Raising a lower bound with T1 and T2 operators, a few at a time: 6 electrons in 5 orbitals of carbamic acid with its H5–N–C–O3 dihedral at 120°

Carbamic acid (CH₃NO₂, SMILES NC(=O)O, with its heavy atoms numbered from the left), turned about its N–C bond so that the dihedral H5–N–C–O3 is 120° (from 180°). Bond lengths in Å: N–C 1.35; C–O3 1.20. We keep 6 electrons in 5 localized RHF/cc-pVDZ orbitals, and freeze the other 26. Filled in the mean field: 1 = σ(N–C), 2 = π(C–O3), 3 = p(N). Empty: 4 = π*(C–O3), 5 = σ*(N–C).

Let a_p and b_p remove an up and a down electron from orbital p, and E_pq = a_p†a_q + b_p†b_q. Then H = Σ h_pq E_pq + ½ Σ (pq|rs) (E_pq E_rs − δ_qr E_ps) is defined by these rounded integrals, with h_pq = h_qp and (pq|rs) = (qp|rs) = (rs|pq). Any others are set to zero. That can drop small repulsion integrals, apart from their mean field, which we add to h. With that and the rounding, this H is only a model of the active space. Energies are in millihartree.
h11 = −3571, h22 = −2337, h33 = −2681, h44 = −2131, h55 = −2281, h12 = −6, h13 = 23, h15 = −126, h23 = −49, h24 = −156, h25 = 6, h34 = 34, h35 = −7, h45 = −1
(11|11) = 812, (11|22) = 345, (11|33) = 570, (11|44) = 464, (11|55) = 716, (22|22) = 618, (22|33) = 258, (22|44) = 500, (22|55) = 374, (33|33) = 632, (33|44) = 330, (33|55) = 533, (44|44) = 545, (44|55) = 489, (55|55) = 695
(12|12) = 7, (13|13) = 56, (14|14) = 24, (15|15) = 164, (23|23) = 3, (24|24) = 132, (25|25) = 9, (34|34) = 19, (35|35) = 27, (45|45) = 34
(11|15) = 36, (11|23) = 14, (11|24) = 90, (11|25) = −3, (11|34) = −13, (22|13) = −12, (22|15) = −62, (22|23) = −9, (22|24) = −102, (22|34) = 35, (22|35) = 4, (33|15) = 117, (33|24) = 46, (33|34) = −56, (44|15) = −86, (44|23) = 8, (44|24) = 27, (44|34) = 34, (55|15) = 11, (55|23) = 12, (55|24) = 85, (55|34) = −9
(12|13) = 6, (12|14) = 12, (12|25) = −7, (12|45) = −14, (13|14) = 5, (13|24) = 4, (13|25) = −6, (13|35) = 28, (13|45) = −17, (14|25) = −12, (14|35) = −9, (14|45) = −25, (15|23) = −8, (15|24) = −27, (15|34) = −40, (23|24) = 17, (25|45) = 15

E₀ is the lowest energy of this finite-basis H for N↑ = 3 up and N↓ = 3 down electrons. Write u_p = a_p†a_p and d_p = b_p†b_p for the occupations. ⟨H⟩ is linear in the moments, the expectation values of normal-ordered products, which make up the reduced density matrices (RDMs). As H is real, we can take the state to be real, so that a product and its adjoint have the same moment. We also average every state over exchanging up and down, so that ⟨d1⟩ = ⟨u1⟩ and so on. Minimizing ⟨H⟩ over all values of the moments that meet a chosen set of necessary conditions is a semidefinite program, and gives a lower bound (the variational 2-RDM method, or bootstrap).

The N-representability conditions that we impose are:
- Sum rules: ⟨(N↑ − 3)X⟩ = ⟨(N↓ − 3)X⟩ = 0, where X is 1, a_p†a_q or b_p†b_q.
- The square O†O has ⟨O†O⟩ ≥ 0 for every real combination O of the operators in a chosen basis, so that their moment matrix ⟨A†B⟩ is positive semidefinite. It has a block for each way of changing N↑ and N↓, up to exchanging them: a†a (with b†b and 1), a†b, aa, ba, a†a†, a†b†, a and a†. Complete blocks give the P (pair), Q (hole pair) and G (particle–hole) conditions.

For a cubic operator O, the three-body terms cancel in the anticommutator {O†, O} = O†O + OO†, which we take as its square. So ⟨{O†, O}⟩ ≥ 0 is one more condition on the same moments (Erdahl). Cubic operators in the basis get blocks of their own, with entries ⟨{A†, B}⟩. The blocks are a†aa (with b†ba) and b†aa, which if complete give the T2 condition, and aaa and baa, which give T1.

This H is small enough to diagonalize, so we do that first. To make a trial state, we take the main kets of the exact lowest state, and optimize and round their amplitudes. This trial state, which we don't normalize, gives an upper bound. In its kets, pq creates the singlet pair a_p†b_q† + a_q†b_p†, and pp creates a_p†b_p†.
ψ = 1000|11 22 33⟩ − 131|11 33 44⟩ − 64|22 33 55⟩ + 26|11 24 33⟩ + 16|15 22 34⟩ − 14|11 22 44⟩ − 14|11 22 55⟩ + 10|11 22 34⟩ − 10|12 33 45⟩ − 10|22 33 44⟩ + 9|33 44 55⟩ − 6|13 22 45⟩ − 5|11 23 44⟩ + 4|15 24 33⟩ − 3|15 22 44⟩ − 2|11 33 55⟩ − 2|15 23 44⟩ − 2|15 33 44⟩ + 2|22 34 55⟩ − 2|24 33 55⟩
Its energy is U ≈ −10588.497, and its correlation energy, counted from its first ket, is 32. The orbitals hold 1.99, 1.96, 2.00, 0.04 and 0.01 electrons. By the gap we mean U minus the lower bound, and by a gain or loss a rise or fall of the lower bound. We also use E₀ to judge our progress and decide when to stop.

We start with every linear and quadratic operator in the basis. The bound is then −10589.683.

At each step we look for single operators or small groups that would rule out the current minimizer, and shortlist them, mainly by cheap estimates that use ψ. We try each candidate by solving again, and keep the one that raises the bound most per operator. Those that we show or work through are picked afterwards: the winner, and a sample that favours large gains and violations. Choices are made before rounding, and ties or very near ties are broken arbitrarily. Gains, losses and computed bounds follow from the rounded gaps, so a very small gain or loss shows as zero. Moments, matrix entries, weights and other diagnostics are each rounded from unrounded values, so they can disagree in the last digits, or show as zero when small. Numbers are computed in floating point unless they are called proved. Proved bounds are rounded outwards, and the windows between them come from the printed numbers, as do percentages. By the minimizer we mean the optimal moments, taken near their analytic centre if they aren't unique.

The dual solution is a certificate: it writes ⟨H⟩ as the bound plus nonnegative terms, such as weighted squares. A term's slack is its value in ψ, so the slacks add up to the gap and show where the bound, or ψ, falls short. In a tight certificate, an operator's square can therefore have a large weight only if the operator nearly annihilates ψ. A certificate's split into squares isn't unique, so squares that we quote in different places can come from different splits. If a square averages to −v at the minimizer, forcing it up to zero should raise the bound by about kv²/2, where k is its stiffness. A new operator often gains more than that, since it allows other squares too. One extra solve gives the stiffness of every square: 1/k = gᵀ(∇²Φ)⁻¹g, where g is the gradient of that average with respect to the independent moments, and Φ = −μ Σ log det is the interior-point solver's barrier, summed over the blocks and scalar inequalities, at the central path's point with μ = gap/200.

Step 1. The gap is 1.186. We try 13 candidates, and show 8.
Terms with most slack, taking at most one from each block: the square of a3†a1 + b3†b1 − 0.93 a4†a5 − 0.93 b4†b5 + … with weight 99 has 0.35; the square of a1†a5† + 0.46 a2†a4† − 0.31 a3†a4† + 0.05 a3†a5† + … with weight 466 has 0.13; the square of a1†b5† − a5†b1† − 0.25 a3†b4† + 0.25 a4†b3† + … with weight 192 has 0.07.
(a) The minimizer has ⟨a1†b4†b5a2⟩ = 0.0035 (0.0019 in ψ; coefficient −56 in ⟨H⟩, counting every term with this moment) and ⟨a1†b1†b2a2⟩ = 0.0026 (0.0014 in ψ; coefficient 14 in ⟨H⟩). For A = b2†a5a1, B = b2†a4a2 and C = b1†a5a2,
⟨{A†, A}⟩ = ⟨u2⟩ + ⟨u1u5⟩ − ⟨u1d2⟩ − ⟨u2d5⟩ = −0.0001
⟨{A†, B}⟩ = ⟨a1†a5†a4a2⟩ = 0.00001, ⟨{B†, B}⟩ = ⟨u2⟩ + ⟨u2u4⟩ − ⟨u2d2⟩ − ⟨u2d4⟩ = 0.0004
⟨{A†, C}⟩ = −⟨a1†b1†b2a2⟩ = −0.0026, ⟨{B†, C}⟩ = −⟨a1†b4†b5a2⟩ = −0.0035, ⟨{C†, C}⟩ = ⟨u1⟩ − ⟨u1d2⟩ − ⟨u1d5⟩ + ⟨u2u5⟩ = 0.021
So O = A + 0.8B + 0.3C has ⟨{O†, O}⟩ = −0.0012, against 0.00066 in ψ.
Adding b1†a5a2, b2†a5a1 and b2†a4a2 would give the enlarged matrix the lowest eigenvalue −0.00075, whose eigenvector's square has stiffness 1000000, which suggests a gain of 0.28. They gain 0.311, and separately they gain 0.000, 0.003 and 0.000.
(b) The minimizer has ⟨a1†b4†b5a2⟩ = 0.0035 (0.0019 in ψ; coefficient −56 in ⟨H⟩). For A = a1†a4a2, B = b5†b4a4 and C = b2†b1a4,
⟨{A†, A}⟩ = ⟨u1⟩ − ⟨u1u2⟩ − ⟨u1u4⟩ + ⟨u2u4⟩ = 0.00041
⟨{A†, B}⟩ = −⟨a1†b4†b5a2⟩ = −0.0035, ⟨{B†, B}⟩ = ⟨u5⟩ − ⟨u4u5⟩ + ⟨u4d4⟩ − ⟨u4d5⟩ = 0.020
⟨{A†, C}⟩ = −⟨a1†b1†b2a2⟩ = −0.0026, ⟨{B†, C}⟩ = ⟨a1†a5†a4a2⟩ = 0, ⟨{C†, C}⟩ = ⟨u2⟩ − ⟨u1u2⟩ + ⟨u1d4⟩ − ⟨u2d4⟩ = 0.020
So O = A + 0.2B + 0.1C has ⟨{O†, O}⟩ = −0.00051, against 0.00064 in ψ.
Adding a1†a4a2, b2†b1a4 and b5†b4a4 would give eigenvalue −0.00052 and stiffness 670000, so we expect 0.091. They gain 0.123, though none of them helps alone.
Gains from other candidates: b1†a5a1, b1†a4a2 and b2†a4a1 → 0.277; b1†a5a1 and b2†a4a1 → 0.141; b1†a5a1, b2†a4a1 and b2†a5a2 → 0.155; b1†a5a2 and b2†a5a1 → 0.047; b2†a5a1 → 0.003; b3a5a1 → 0.005.
We keep b1†a5a2, b2†a5a1 and b2†a4a2. Since b1†a5a2 puts an electron into the nearly full σ(N–C), and its adjoint puts an electron into the nearly full π(C–O3), both nearly annihilate ψ, and its square averages to only 0.021 there. The new certificate has b1†a5a2 in the square of b2†a4a2 + 0.96 b2†a5a1 + 0.23 b1†a5a2, with weight 376.

Step 2. The gap is 0.875. We try 29 candidates, and show 9.
(a) The minimizer has ⟨u4d5⟩ = 0.0021 (0.0009 in ψ) and ⟨u5d5⟩ = 0.0048 (0.0043 in ψ). For A = b5†a5a4, B = b1†a4a1 and C = b1†a5a2,
⟨{A†, A}⟩ = ⟨u5⟩ + ⟨u4u5⟩ − ⟨u4d5⟩ − ⟨u5d5⟩ = 0.00021
⟨{A†, B}⟩ = ⟨a1†b5†b1a5⟩ = 0.00071, ⟨{B†, B}⟩ = ⟨u1⟩ + ⟨u1u4⟩ − ⟨u1d1⟩ − ⟨u1d4⟩ = 0.0009
⟨{A†, C}⟩ = −⟨a1†b4†b2a5⟩ = −0.0001, ⟨{B†, C}⟩ = ⟨a1†a4†a5a2⟩ = 0.0035, ⟨{C†, C}⟩ = ⟨u1⟩ − ⟨u1d2⟩ − ⟨u1d5⟩ + ⟨u2u5⟩ = 0.021
So O = A − 0.9B + 0.2C has ⟨{O†, O}⟩ = −0.00080, against 0.00038 in ψ.
Adding b1†a4a1 and b5†a5a4 would give eigenvalue −0.00067 and stiffness 470000, so we expect 0.11. They gain 0.202, and separately they gain 0.003 and 0.012.
(b) The minimizer has ⟨u4d5⟩ = 0.0021 (0.0009 in ψ). For A = b4†a5a1 and B = b5†a5a3,
⟨{A†, A}⟩ = ⟨u4⟩ + ⟨u1u5⟩ − ⟨u1d4⟩ − ⟨u4d5⟩ = −0.0004
⟨{A†, B}⟩ = −⟨a1†b5†b4a3⟩ = −0.0007, ⟨{B†, B}⟩ = ⟨u5⟩ + ⟨u3u5⟩ − ⟨u3d5⟩ − ⟨u5d5⟩ = 0.0012
So O = A + 0.4B has ⟨{O†, O}⟩ = −0.00077, against 0.000084 in ψ.
Adding b4†a5a1 and b5†a5a3 would give eigenvalue −0.00064 and stiffness 680000, so we expect 0.14. They gain 0.122, and separately they gain 0.065 and 0.000.
Gains from other candidates: b2†b1a1, b4†b5a1 and b4†b1a5 → 0.077; b1†a2a1, b1†a3a1 and b4†a5a1 → 0.184; b1†a3a1 and b4†a5a1 → 0.131; b2†a5a3 → 0.004; b3†a4a3 → 0.000; b4†a5a1 → 0.065; b3a5a1 → 0.001.
We keep b1†a4a1 and b5†a5a4. The new certificate has b1†a4a1 in the square of b5†a5a4 − 0.94 b1†a4a1 + 0.67 b2†a5a1 + 0.17 b1†a5a2 + …, with weight 271.

Step 3. The gap is 0.673. We try 31 candidates, and show 9.
The off-diagonal moments that lower the minimizer's energy most, relative to ψ, are ⟨a1†b1†b5a5⟩ = −0.0647 (−0.0636 in ψ; coefficient 328 in ⟨H⟩), ⟨a1†b2†b4a5⟩ = 0.0168 (0.0137 in ψ; coefficient −108 in ⟨H⟩), ⟨a2†a4⟩ = 0.0228 (0.0222 in ψ; coefficient −624 in ⟨H⟩) and ⟨a3†b3†b5a5⟩ = −0.019 (−0.014 in ψ; coefficient 54 in ⟨H⟩).
The minimizer has ⟨u3u4⟩ = 0.01760 (0.01795 in ψ). For A = b2†a4a3, B = b1†a4a1, C = b3†a5a1 and D = b4†a3a2,
⟨{A†, A}⟩ = ⟨u2⟩ − ⟨u2d3⟩ − ⟨u2d4⟩ + ⟨u3u4⟩ = 0.01665
⟨{A†, B}⟩ = −⟨a1†b2†b1a3⟩ = −0.00049, ⟨{B†, B}⟩ = ⟨u1⟩ + ⟨u1u4⟩ − ⟨u1d1⟩ − ⟨u1d4⟩ = 0.0012
⟨{A†, C}⟩ = 0, ⟨{B†, C}⟩ = −⟨a1†b5†b4a3⟩ = −0.0006, ⟨{C†, C}⟩ = ⟨u3⟩ + ⟨u1u5⟩ − ⟨u1d3⟩ − ⟨u3d5⟩ = 0.0004
⟨{A†, D}⟩ = ⟨a2†b2†b4a4⟩ = −0.1286, ⟨{B†, D}⟩ = 0, ⟨{C†, D}⟩ = 0, ⟨{D†, D}⟩ = ⟨u4⟩ + ⟨u2u3⟩ − ⟨u2d4⟩ − ⟨u3d4⟩ = 0.980
So O = A + 0.4B + 0.3C + 0.13D has ⟨{O†, O}⟩ = −0.00053, against 0.00022 in ψ.
Adding b2†a4a3, b3†a5a1 and b4†a3a2 would give eigenvalue −0.00052 and stiffness 880000, so we expect 0.12. They gain 0.128, and separately they gain 0.017, 0.031 and 0.023.
Other candidates:
add | lowest eigenvector of the enlarged matrix | eigenvalue −v | eigenvector's square in ψ | k | kv²/2 | gain
a4†a5a1, b2†b1a1 | a4†a5a1 − 0.1 b2†b1a1 | −0.00024 | 0.00042 | 1500000 | 0.043 | 0.030
b2†a4a3, b3†a4a2 | 0.7 b3†a4a2 + 0.5 b1†a4a1 − 0.4 b2†a4a2 − 0.2 b5†a5a4 + … | −0.00036 | 0.00010 | 1100000 | 0.071 | 0.082
b2†a4a3, b4†a3a2 | 0.9 b2†a4a3 + 0.3 b1†a4a1 + 0.3 b2†a4a2 + 0.1 b4†a3a2 + … | −0.00045 | 0.00022 | 730000 | 0.074 | 0.083
b2†a5a3 | 0.7 b2†a5a1 + 0.6 b2†a4a2 + 0.2 b5†a5a4 + 0.2 b2†a5a3 + … | −0.000027 | 0.00010 | 4900000 | 0.002 | 0.005
b3†a5a1 | 0.7 b3†a5a1 + 0.5 b2†a5a1 + 0.4 b1†a4a1 + 0.2 b5†a5a4 + … | −0.00027 | 0.000060 | 790000 | 0.029 | 0.031
b3†a4a2, b4†a3a2 | 0.7 b3†a4a2 − 0.5 b2†a4a2 + 0.4 b1†a4a1 − 0.2 b2†a5a1 + … | −0.00035 | 0.00011 | 1100000 | 0.067 | 0.089
b3†a4a3 | 0.7 b1†a4a1 − 0.6 b5†a5a4 + 0.3 b3†a4a3 − 0.3 b2†a5a1 + … | −0.000033 | 0.000048 | 6300000 | 0.003 | 0.010
b4†a5a1 | b4†a5a1 + 0.2 b5†a5a4 + 0.1 b1†a4a1 − 0.06 b2†a5a1 + … | −0.00031 | 0.00040 | 400000 | 0.019 | 0.022
We keep b3†a4a2 and b4†a3a2. To see why b3†a4a2 and b4†a3a2 go together, note that b3†a4a2|11 22 44⟩ = −b4†a3a2|11 22 33⟩. These kets have amplitudes −14 and 1000 in ψ, so they cancel in b3†a4a2 − 0.014 b4†a3a2. Its square averages to 0.00015 in ψ, against 0.00035 for b3†a4a2 alone. The new certificate has b4†a3a2 in the square of b2†a4a2 + 0.91 b2†a5a1 − 0.81 b3†a4a2 + 0.018 b4†a3a2 + …, with weight 204, and its cross terms with b4†a3a2 supply 5.9 of the coefficient 38 of ⟨a3†b3†b4a4⟩ in ⟨H⟩.

Step 4. The gap is 0.584. We try 31 candidates, and show 6.
Slack in each block or other part of the certificate, leaving out any that rounds to zero: a†a 0.24, a†b 0.04, ba 0.02, a†a† 0.10, a†b† 0.10, b†aa 0.08.
Terms with most slack: the square of a3†a1 + b3†b1 − 0.68 a4†a5 − 0.68 b4†b5 + … with weight 64 has 0.09; the square of b2†a5a1 + 0.9 b2†a4a2 − 0.58 b1†a4a1 + 0.53 b5†a5a4 + … with weight 340 has 0.07; the square of a1†a5† − 0.55 a2†a4† − 0.27 a3†a4† + 0.04 a3†a5† + … with weight 695 has 0.06.
The minimizer has ⟨u3u4⟩ = 0.0176 (0.0180 in ψ). For A = b2†a4a3 and B = b4†a3a2,
⟨{A†, A}⟩ = ⟨u2⟩ − ⟨u2d3⟩ − ⟨u2d4⟩ + ⟨u3u4⟩ = 0.01672
⟨{A†, B}⟩ = ⟨a2†b2†b4a4⟩ = −0.12867, ⟨{B†, B}⟩ = ⟨u4⟩ + ⟨u2u3⟩ − ⟨u2d4⟩ − ⟨u3d4⟩ = 0.980
So O = A + 0.13B has ⟨{O†, O}⟩ = −0.00017, against 0.00034 in ψ.
Adding b2†a4a3 would give eigenvalue −0.00032 and stiffness 580000, so we expect 0.030. It gains 0.025.
Other candidates:
add | eigenvector | −v | in ψ | k | kv²/2 | gain
b3†a5a1 | 0.7 b3†a5a1 + 0.4 b3†a4a2 + 0.4 b1†a4a1 + 0.3 b2†a5a1 + … | −0.00023 | 0.000074 | 820000 | 0.022 | 0.027
b3†a5a1, b4†a5a1 | 0.6 b4†a5a1 + 0.6 b3†a5a1 + 0.3 b1†a4a1 + 0.3 b5†a5a4 + … | −0.00048 | 0.00025 | 200000 | 0.023 | 0.035
b4†a4a2 | 0.7 b3†a4a2 − 0.5 b2†a4a2 − 0.4 b4†a4a2 + 0.2 b5†a5a4 + … | −0.00018 | 0.00013 | 800000 | 0.013 | 0.034
b5†a3a1 | 0.7 b3†a4a2 + 0.6 b1†a4a1 + 0.3 b2†a5a1 + 0.015 b5†a3a1 + … | −0.00014 | 0.000074 | 2600000 | 0.025 | 0.024
b3a3a1, b5a5a1 | b5a5a1 + 0.019 b3a3a1 | −0.00018 | 0.00013 | 1300000 | 0.021 | 0.015
We keep b4†a4a2, which takes two electrons from π(C–O3) and π*(C–O3) and puts one into π*(C–O3). The new certificate has b4†a4a2 in the square of b2†a4a2 + 0.79 b2†a5a1 − 0.57 b3†a4a2 + 0.18 b4†a4a2 + …, with weight 372, and its cross terms with b4†a4a2 supply −136 of the coefficient −408 of ⟨d2a2†a4⟩ in ⟨H⟩.

Step 5. The gap is 0.550. We try 30 candidates, and show 11.
(a) The minimizer has ⟨a1†b4†b5a2⟩ = 0.0026 (0.0019 in ψ; coefficient −56 in ⟨H⟩) and ⟨d2a1†a3⟩ = 0.00029 (0.00000 in ψ; coefficient −48 in ⟨H⟩). For A = b2†a5a1, B = b2†a4a2, C = b2†a5a3 and D = b1†a5a2,
⟨{A†, A}⟩ = ⟨u2⟩ + ⟨u1u5⟩ − ⟨u1d2⟩ − ⟨u2d5⟩ = 0.000255
⟨{A†, B}⟩ = ⟨a1†a5†a4a2⟩ = 0.000064, ⟨{B†, B}⟩ = ⟨u2⟩ + ⟨u2u4⟩ − ⟨u2d2⟩ − ⟨u2d4⟩ = 0.000426
⟨{A†, C}⟩ = ⟨u5a1†a3⟩ − ⟨d2a1†a3⟩ = −0.000391, ⟨{B†, C}⟩ = ⟨a2†a4†a5a3⟩ = −0.000016, ⟨{C†, C}⟩ = ⟨u2⟩ − ⟨u2d3⟩ − ⟨u2d5⟩ + ⟨u3u5⟩ = 0.00132
⟨{A†, D}⟩ = −⟨a1†b1†b2a2⟩ = −0.00135, ⟨{B†, D}⟩ = −⟨a1†b4†b5a2⟩ = −0.00257, ⟨{C†, D}⟩ = −⟨a1†b3†b2a2⟩ = −0.00004, ⟨{D†, D}⟩ = ⟨u1⟩ − ⟨u1d2⟩ − ⟨u1d5⟩ + ⟨u2u5⟩ = 0.0206
So O = A + 0.8B + 0.3C + 0.16D has ⟨{O†, O}⟩ = −0.000060, against 0.00019 in ψ.
Adding b2†a5a3 would give eigenvalue −0.000063 and stiffness 1800000, so we expect 0.004. It gains 0.009.
(b) The minimizer has ⟨u3u4⟩ = 0.0176 (0.0180 in ψ). For A = b2†a4a3, B = b1†a4a1 and C = b4†a3a2,
⟨{A†, A}⟩ = ⟨u2⟩ − ⟨u2d3⟩ − ⟨u2d4⟩ + ⟨u3u4⟩ = 0.01677
⟨{A†, B}⟩ = −⟨a1†b2†b1a3⟩ = −0.00032, ⟨{B†, B}⟩ = ⟨u1⟩ + ⟨u1u4⟩ − ⟨u1d1⟩ − ⟨u1d4⟩ = 0.0012
⟨{A†, C}⟩ = ⟨a2†b2†b4a4⟩ = −0.1287, ⟨{B†, C}⟩ = 0, ⟨{C†, C}⟩ = ⟨u4⟩ + ⟨u2u3⟩ − ⟨u2d4⟩ − ⟨u3d4⟩ = 0.980
So O = A + 0.2B + 0.13C has ⟨{O†, O}⟩ = −0.00021, against 0.00027 in ψ.
Adding b2†a4a3 would give eigenvalue −0.00031 and stiffness 610000, so we expect 0.029. It gains 0.025.
Gains from other candidates: b1†a2a1, b1†a3a1 and b4†a5a1 → 0.063; b1†a4a3 → 0.009; b1†a5a3 → 0.019; b3†a4a3 → 0.007; b4†a5a1 → 0.014; b4†a5a4 → 0.002; b5†a3a1 → 0.022; b3a3a1 and b5a5a1 → 0.029; b2a3a2, b4a4a3 and b5a5a3 → 0.027.
We keep b2†a4a3, which takes two electrons from p(N) and π*(C–O3) and puts one into π(C–O3). Note that b2†a4a3|11 33 44⟩ = b4†a3a2|11 22 33⟩. These kets have amplitudes −131 and 1000 in ψ, so they cancel in b2†a4a3 + 0.13 b4†a3a2. Its square averages to 0.00034 in ψ, against 0.017 for b2†a4a3 alone. The new certificate has b2†a4a3 in the square of b2†a4a3 + 0.9 b2†a4a2 + 0.82 b3†a4a2 + 0.12 b4†a3a2 + …, with weight 72.

Step 6. The gap is 0.525. We try 30 candidates, and show 9.
add | eigenvector | −v | in ψ | k | kv²/2 | gain
b1†a3a1, b4†a5a1 | 0.8 b4†a5a1 + 0.4 b1†a3a1 + 0.2 b2†a4a3 + 0.2 b5†a5a4 + … | −0.00027 | 0.00015 | 380000 | 0.014 | 0.021
b1†a5a3 | 0.6 b2†a4a3 − 0.5 b1†a4a1 − 0.4 b2†a5a1 + 0.3 b1†a5a3 + … | −0.00022 | 0.000093 | 1900000 | 0.046 | 0.054
b2†a5a3 | 0.8 b2†a5a1 + 0.4 b2†a4a2 + 0.3 b5†a5a4 + 0.2 b2†a5a3 + … | −0.000046 | 0.00011 | 2300000 | 0.002 | 0.008
b3†a2a1 | 0.7 b3†a4a2 − 0.6 b2†a4a2 − 0.2 b4†a4a2 − 0.1 b3†a2a1 + … | −0.000011 | 0.000082 | 7200000 | <0.001 | 0.001
b3†a3a1 | 0.7 b2†a4a3 + 0.5 b1†a4a1 + 0.4 b3†a4a2 + 0.1 b3†a3a1 + … | −0.000012 | 0.00010 | 4500000 | <0.001 | 0.001
b4†a4a3 | 0.7 b2†a4a2 + 0.6 b2†a4a3 + 0.3 b4†a4a3 + 0.2 b4†a4a2 + … | −0.000032 | 0.00016 | 2100000 | 0.001 | 0.003
b5†a3a1 | 0.7 b2†a4a3 − 0.4 b1†a4a1 − 0.4 b3†a4a2 − 0.02 b5†a3a1 + … | −0.00025 | 0.00014 | 2200000 | 0.069 | 0.071
b5†a5a3 | 0.7 b2†a5a1 + 0.4 b5†a5a4 + 0.4 b3†a4a2 + 0.09 b5†a5a3 + … | −0.000011 | 0.000093 | 6600000 | <0.001 | 0.001
b3a3a1, b5a5a1 | b5a5a1 + 0.019 b3a3a1 | −0.00018 | 0.00013 | 1800000 | 0.029 | 0.021
We keep b5†a3a1, which takes two electrons from σ(N–C) and p(N) and puts one into σ*(N–C). Note that b1†a4a1|15 22 34⟩ = −b5†a3a1|11 22 33⟩ and b1†a4a1|13 22 45⟩ = b5†a3a1|11 22 33⟩. In ψ, |15 22 34⟩, |13 22 45⟩ and |11 22 33⟩ have amplitudes 16, −6 and 1000, so they cancel in b1†a4a1 + 0.022 b5†a3a1. Its square averages to 0.00088 in ψ, against 0.0013 for b1†a4a1 alone.

Step 7. The gap is 0.454. We try 30 candidates, and show 7.
add | eigenvector | −v | in ψ | k | kv²/2 | gain
b1†a5a1 | 0.7 b2†a4a2 − 0.6 b3†a4a2 + 0.3 b2†a4a3 + 0.2 b1†a5a1 + … | −0.0000075 | 0.000059 | 24000000 | 0.001 | 0.002
b2†a3a2 | 0.6 b2†a4a2 + 0.5 b2†a5a1 + 0.4 b2†a3a2 + 0.4 b2†a4a3 + … | −0.000048 | 0.00010 | 1100000 | 0.001 | 0.003
b3†a5a1 | 0.7 b3†a5a1 + 0.6 b2†a4a3 + 0.2 b5†a5a4 + 0.1 b2†a4a2 + … | −0.00019 | 0.000057 | 3200000 | 0.058 | 0.085
b4†a5a1 | 0.6 b4†a5a1 + 0.6 b3†a4a2 + 0.4 b5†a5a4 + 0.2 b1†a4a1 + … | −0.00012 | 0.00020 | 370000 | 0.003 | 0.006
b4†a5a4 | 0.7 b2†a5a1 − 0.4 b2†a4a3 + 0.4 b5†a5a4 − 0.2 b4†a5a4 + … | −0.000036 | 0.000053 | 2500000 | 0.002 | 0.006
b5†a5a2 | 0.7 b3†a4a2 − 0.6 b2†a4a2 + 0.2 b1†a4a1 + 0.1 b5†a5a2 + … | −0.000017 | 0.000053 | 4700000 | 0.001 | 0.003
b3a3a1, b5a5a1 | b5a5a1 + 0.019 b3a3a1 | −0.00014 | 0.00013 | 1900000 | 0.019 | 0.015
We keep b3†a5a1, which takes two electrons from σ(N–C) and σ*(N–C) and puts one into p(N). Note that b3†a5a1|11 22 55⟩ = −b5†a3a1|11 22 33⟩. These kets have amplitudes −14 and 1000 in ψ, so they cancel in b3†a5a1 − 0.014 b5†a3a1. Its square averages to 0.00020 in ψ, against 0.00039 for b3†a5a1 alone. The new certificate has b3†a5a1 in the square of b3†a5a1 + 0.86 b2†a4a3 + 0.48 b2†a4a2 − 0.023 b5†a3a1 + …, with weight 404, and its cross terms with b3†a5a1 supply 19 of the coefficient 54 of ⟨a3†b3†b5a5⟩ in ⟨H⟩.

Step 8. The gap is 0.369. We try 30 candidates, and show 4.
Terms with most slack: the square of a1†a5 + b1†b5 − 0.23 u4 + 0.55 + … with weight 610 has 0.06; the square of b2†a5a1 + 0.93 b3†a5a1 + 0.92 b5†a5a4 + 0.87 b2†a4a3 + … with weight 197 has 0.05.
Gains from some candidates: b1†a4a3 → 0.004; b3†a4a3 → 0.013; b5†a2a1 → 0.012; b3a3a1 and b5a5a1 → 0.003.
A larger group can help where its members can't. So when progress is slow, we may also add many of a block's operators at once, and repeatedly drop those that the certificate needs least. Of the groups along the way that are small enough for one step (never over 14) and keep over 15% of the gain that the pruning starts with, we take the one that gains most per operator. Blocks that are hardly violated or lack fewer than four operators are left out. A dash means that the operators added gain too little to be worth pruning, or that pruning left no such group. In block a†aa the pruning starts from only 64 of the missing operators.
block | lowest eigenvalue if complete | missing operators | gain from all | group left by pruning | its gain | per operator
a†aa | −0.0010 | 175 | 0.340 | u2a5, u3a5, u4a1, u4a5, b2†b1a2, b2†b1a4, d2a5, b3†b1a4, d3a5, d4a1, b4†b1a4, b4†b5a4, d4a5 | 0.018 | 0.0014
b†aa | −0.00058 | 39 | 0.282 | b1†a5a3, b1†a5a4, b4†a5a1, b5†a2a1 | 0.051 | 0.013
baa | −0.00058 | 50 | 0.261 | b2a2a1, b3a2a1, b3a3a1, b4a4a1, b1a5a1, b4a5a1, b5a5a1, b4a5a2, b5a5a2, b3a5a3, b1a5a4, b4a5a4 | 0.051 | 0.0043
We keep b1†a5a3, b1†a5a4, b4†a5a1 and b5†a2a1.

Step 9. The gap is 0.318. We try 30 candidates, and show 7.
add | eigenvector | −v | in ψ | k | kv²/2 | gain
b1†a2a1, b1†a3a1, b4†a4a3 | 0.6 b1†a3a1 + 0.6 b4†a4a3 + 0.4 b1†a2a1 + 0.3 b4†a5a1 + … | −0.00028 | 0.000092 | 550000 | 0.022 | 0.052
b1†a5a1 | 0.7 b5†a5a4 − 0.5 b2†a4a2 − 0.3 b1†a4a1 − 0.2 b1†a5a1 + … | −0.000013 | 0.000031 | 5700000 | <0.001 | 0.002
b1†a4a3 | 0.7 b1†a4a1 − 0.5 b5†a5a4 + 0.3 b3†a4a2 + 0.1 b1†a4a3 + … | −0.000017 | 0.000025 | 10000000 | 0.001 | 0.005
b3†a3a2 | 0.7 b3†a4a2 + 0.4 b2†a4a2 + 0.4 b2†a4a3 + 0.3 b3†a3a2 + … | −0.000037 | 0.000041 | 2400000 | 0.002 | 0.004
b3†a4a3 | 0.8 b3†a4a3 + 0.4 b1†a4a1 + 0.4 b3†a5a1 + 0.2 b2†a4a3 + … | −0.00010 | 0.000016 | 1900000 | 0.010 | 0.024
b5†a5a3 | 0.8 b4†a5a1 − 0.3 b3†a5a1 − 0.3 b1†a5a3 + 0.3 b5†a5a3 + … | −0.000070 | 0.000054 | 3900000 | 0.010 | 0.013
b3a3a1, b5a5a1 | b5a5a1 + 0.017 b3a3a1 | −0.000047 | 0.00011 | 2300000 | 0.003 | 0.003
We keep b3†a4a3, which takes two electrons from p(N) and π*(C–O3) and puts one into p(N). The new certificate has b3†a4a3 in the square of b1†a4a1 + 0.98 b3†a5a1 + 0.73 b3†a4a3 + 0.71 b2†a4a3 + …, with weight 205.

Step 10. The gap is 0.294. We try 31 candidates, and show 8.
(a) The minimizer has ⟨a1†b4†b1a4⟩ = −0.00055 (−0.00027 in ψ; coefficient 48 in ⟨H⟩). For A = b1†a3a1, B = b1†a2a1, C = b4†a4a2 and D = b4†a4a3,
⟨{A†, A}⟩ = ⟨u1⟩ + ⟨u1u3⟩ − ⟨u1d1⟩ − ⟨u1d3⟩ = 0.00066
⟨{A†, B}⟩ = ⟨u1a2†a3⟩ − ⟨d1a2†a3⟩ = −0.00042, ⟨{B†, B}⟩ = ⟨u1⟩ + ⟨u1u2⟩ − ⟨u1d1⟩ − ⟨u1d2⟩ = 0.00082
⟨{A†, C}⟩ = 0, ⟨{B†, C}⟩ = ⟨a1†b4†b1a4⟩ = −0.00055, ⟨{C†, C}⟩ = ⟨u4⟩ + ⟨u2u4⟩ − ⟨u2d4⟩ − ⟨u4d4⟩ = 0.00107
⟨{A†, D}⟩ = ⟨a1†b4†b1a4⟩ = −0.00055, ⟨{B†, D}⟩ = 0, ⟨{C†, D}⟩ = ⟨u4a2†a3⟩ − ⟨d4a2†a3⟩ = −0.00054, ⟨{D†, D}⟩ = ⟨u4⟩ + ⟨u3u4⟩ − ⟨u3d4⟩ − ⟨u4d4⟩ = 0.00111
So O = A + 0.9B + 0.8C + 0.8D has ⟨{O†, O}⟩ = −0.00040, against 0.00077 in ψ.
Adding b1†a2a1, b1†a3a1 and b4†a4a3 would give eigenvalue −0.00027 and stiffness 440000, so we expect 0.016. They gain 0.042, and separately they gain 0.003, 0.015 and 0.009.
(b) The minimizer has ⟨u4d5⟩ = 0.0015 (0.0009 in ψ). For A = b4†a5a1, B = b1†a3a1 and C = b1†a5a4,
⟨{A†, A}⟩ = ⟨u4⟩ + ⟨u1u5⟩ − ⟨u1d4⟩ − ⟨u4d5⟩ = 0.000156
⟨{A†, B}⟩ = −⟨a1†b5†b3a4⟩ = −0.000330, ⟨{B†, B}⟩ = ⟨u1⟩ + ⟨u1u3⟩ − ⟨u1d1⟩ − ⟨u1d3⟩ = 0.00066
⟨{A†, C}⟩ = −⟨a1†b1†b4a4⟩ = 0.0110, ⟨{B†, C}⟩ = ⟨a1†a3†a5a4⟩ = −0.0142, ⟨{C†, C}⟩ = ⟨u1⟩ − ⟨u1d4⟩ − ⟨u1d5⟩ + ⟨u4u5⟩ = 0.98
So O = A + 0.4B − 0.006C has ⟨{O†, O}⟩ = −0.000031, against 0.00012 in ψ.
Adding b1†a3a1 would give eigenvalue −0.000095 and stiffness 2600000, so we expect 0.012. It gains 0.015.
Gains from other candidates: b1†a4a3 → 0.003; b3†a2a1 → 0.002; b3†a3a2 → 0.007; b3†a5a4 → 0.003; b5†a4a1 → 0.005; b3a3a1 and b5a5a1 → 0.002.
We keep b1†a3a1, which takes two electrons from σ(N–C) and p(N) and puts one into σ(N–C). The new certificate has b1†a3a1 in the square of b1†a5a3 − 0.84 b4†a5a1 − 0.79 b5†a5a4 − 0.42 b1†a3a1 + …, with weight 118, and its cross terms with b1†a3a1 supply 98 of the coefficient 356 of ⟨u3a1†a5⟩ in ⟨H⟩.

In tables, O combines the new operators, and perhaps some already in the basis, so that its square has a negative average at the minimizer.

Steps 11 to 16, showing only what we keep:
step | gap | add | O | ⟨{O†, O}⟩ | in ψ | gain
11 | 0.279 | b2†a3a2 | b4†a5a1 + 0.8 b1†a3a1 + 0.8 b2†a3a2 + 0.3 b3†a4a2 + 0.02 b4†a3a2 | −0.000091 | 0.000066 | 0.020
12 | 0.259 | b4†a4a3 | b4†a4a3 + 0.7 b1†a3a1 + 0.3 b4†a4a2 + 0.02 b4†a3a2 | −0.00015 | 0.00032 | 0.021
13 | 0.238 | b1†a2a1, b5†a5a3 | b1†a3a1 + 0.7 b4†a4a3 + 0.6 b1†a2a1 − 0.5 b5†a5a3 + 0.4 b4†a4a2 + 0.01 b4†a3a2 | −0.00021 | 0.00032 | 0.020
14 | 0.218 | b5†a4a1, b5†a5a2 | b1†a2a1 − b5†a5a2 + 0.6 b4†a4a2 + 0.5 b4†a4a3 + 0.13 b5†a4a1 − 0.01 b1†a5a4 | −0.000068 | 0.00038 | 0.023
15 | 0.195 | b4†a5a4 | (no short one found with round coefficients and a sizeable violation) | – | – | 0.006
16 | 0.189 | b2†a5a3 | (no short one found with round coefficients and a sizeable violation) | – | – | 0.005

At step 15 we also tried adding many operators at once and pruning them, but got no better small group. With 25 operators added, the bound is −10588.681 and the gap is 0.184. We stop here to keep the program small.

To judge what completing one block would gain, we can add up kv²/2 over the negative eigenvectors that it would have at the last minimizer:
block | lowest eigenvalue | Σ kv²/2 | gain
a†aa | −0.00054 | 0.33 | 0.155
b†aa | −0.00032 | 0.059 | 0.097
aaa | 0 | 0 | 0.000
baa | −0.00032 | 0.044 | 0.092
Completing every cubic block would leave a gap of 0.028.

The sum-of-squares certificate for the conditions that we chose, rounded to rational numbers and verified in exact arithmetic, proves E₀ ≥ −10588.681. These are some of its main squares:
weight | operator | slack
699 | b2†a5a1 + 0.29 b2†a4a2 − 0.25 b2†a4a3 + 0.15 b5†a5a4 + … | 0.007
467 | b3†a4a2 − 0.51 b3†a5a1 − 0.2 b2†a4a3 + 0.2 b2†a3a2 + … | 0.004
325 | b3†a5a1 + 0.75 b2†a4a3 + 0.51 b2†a4a2 + 0.49 b3†a4a3 + … | 0.012
245 | b1†a4a1 − 0.78 b2†a4a2 − 0.64 b5†a5a4 − 0.57 b1†a5a3 + … | 0.007
194 | b1†a3a1 + 0.89 b4†a5a1 + 0.67 b2†a3a2 + 0.53 b1†a2a1 + … | 0.005
108 | b5†a5a4 − 0.85 b1†a5a3 − 0.43 b2†a4a2 + 0.42 b3†a4a3 + … | 0.004
Since b1†a5a3 puts an electron into the nearly full σ(N–C), and its adjoint puts an electron into the nearly full p(N), both nearly annihilate ψ, and its square averages to only 0.0045 there.

With the trial state, we have proved −10588.681 ≤ E₀ ≤ −10588.496, a window of 0.185, or 0.58% of ψ's correlation energy. Our earlier diagonalization gave E₀ ≈ −10588.523, so the lower bound is off by 0.158 and the upper by 0.027.